Consistent marginals for the spin-3/2 Heisenberg asymmetric sawtooth chain

Each cell n ∈ ℤ has spins aₙ and bₙ of length 3/2 (ħ = 1), and

H = Σₙ [aₙ·bₙ + 0.5 bₙ·aₙ₊₁ − aₙ·aₙ₊₁].

Bound the ground-state energy per cell, e, by requiring a cluster's density matrix to look translation invariant.

Gaps and percentages come from the printed, rounded numbers.

On the consecutive sites a₁, b₁, a₂, b₂, a₃ (written a₁…a₃), sharing each term equally among its copies gives

K = (1/2) (a₁·b₁ + a₂·b₂) + (1/4) (b₁·a₂ + b₂·a₃) − (1/2) (a₁·a₂ + a₂·a₃),

whose translates add up to H. The lowest sectors of K begin at −5.462 for total spin ½ (20 multiplets), −6.59324 for 3/2 (34) and −5.960 for 5/2 (36). So e ≥ −6.5933 (bounds are verified and rounded outwards). Averaged over translations, the true state has the same reduced density matrix (marginal) on a₁b₁a₂ and a₂b₂a₃, and minimizing ⟨K⟩ under that condition raises the bound to −6.5334. To see what matters, each row below requires one more operator to have the same mean on all its copies in the cluster. Each was picked for its gain and simplicity, from up to 13 tried at that step.

operator | copies' means in the previous optimal density matrix | e ≥ | part of the full gain so far
aₙ·bₙ | −3.21, −2.93 | −6.5485 | 75%
bₙ·aₙ₊₁ | −2.60, −2.78 | −6.5334 | 100%

The multipliers of these conditions add terms that cancel between translates. Rounded, they give the certificate

K′ = 0.3 a₁·b₁ + 0.7 a₂·b₂ + 0.4 b₁·a₂ + 0.1 b₂·a₃ − 0.5 a₁·a₂ − 0.5 a₂·a₃.

The lowest sectors of K′ begin at −5.623 for total spin ½, −6.53385 for 3/2 and −6.005 for 5/2. So e ≥ −6.5339. The last row's −6.5334 uses the multipliers before rounding, in a separate certificate.

Matrix-product states of bond dimension χ give e ≤ −6.148 (χ = 2), −6.265 (χ = 4), −6.307 (χ = 8), −6.315 (χ = 16) and −6.318 (χ = 32). The best product state found has −5.625, so the correlation energy is about 0.693. The table's three lower bounds impose no condition, equal means for the terms of H, and equal marginals. The gap from the third to −6.318 is given relative to the correlation energy.

best cluster tried of each length | states | no condition | terms of H | marginals | gap | time
a₁b₁a₂ | 64 | −6.788 | −6.788 | −6.788 | 68% | 0.06 s
a₁…a₃ | 1024 | −6.5933 | −6.5334 | −6.5334 | 31% | 0.3 s
a₁…b₃ | 4096 | −6.585 | −6.5334 | −6.5334 | 31% | 1 s

Hence −6.5334 ≤ e ≤ −6.318. The lower bound comes from the marginals on a₁…a₃, by a separate certificate that is not printed. On a₁…b₃, operators outside H add nothing to the digits of −6.5334.

uncertified mean | optimum on 5 spins | on 6 | trial state
aₙ·bₙ | −3.029 | −3.029 | −2.957
bₙ·aₙ₊₁ | −2.671 | −2.672 | −2.556
aₙ·aₙ₊₁ | 2.169 | 2.169 | 2.084

The optimum has entropy 2.00 bits on a₁…a₃ but 2.64 on a₁b₁a₂, a drop that no translation-invariant state can have. On a₁…b₃ the drop is 2.3 bits.

With coefficient g on O = aₙ·aₙ₊₁, equal marginals within a₁…b₃ and freshly optimized trial states with χ ≤ 16 give:

g | e ≥ | e ≤ | product state | gap | ⟨O⟩ at the optimum | in the trial state
−0.25 | −4.946 | −4.811 | −3.938 | 15% | 2.030 | 1.880
−0.5 | −5.464 | −5.295 | −4.500 | 21% | 2.101 | 1.983
−1 | −6.5334 | −6.315 | −5.625 | 32% | 2.169 | 2.084
−1.5 | −7.627 | −7.371 | −6.750 | 41% | 2.199 | 2.133
−2 | −8.730 | −8.445 | −7.875 | 50% | 2.215 | 2.162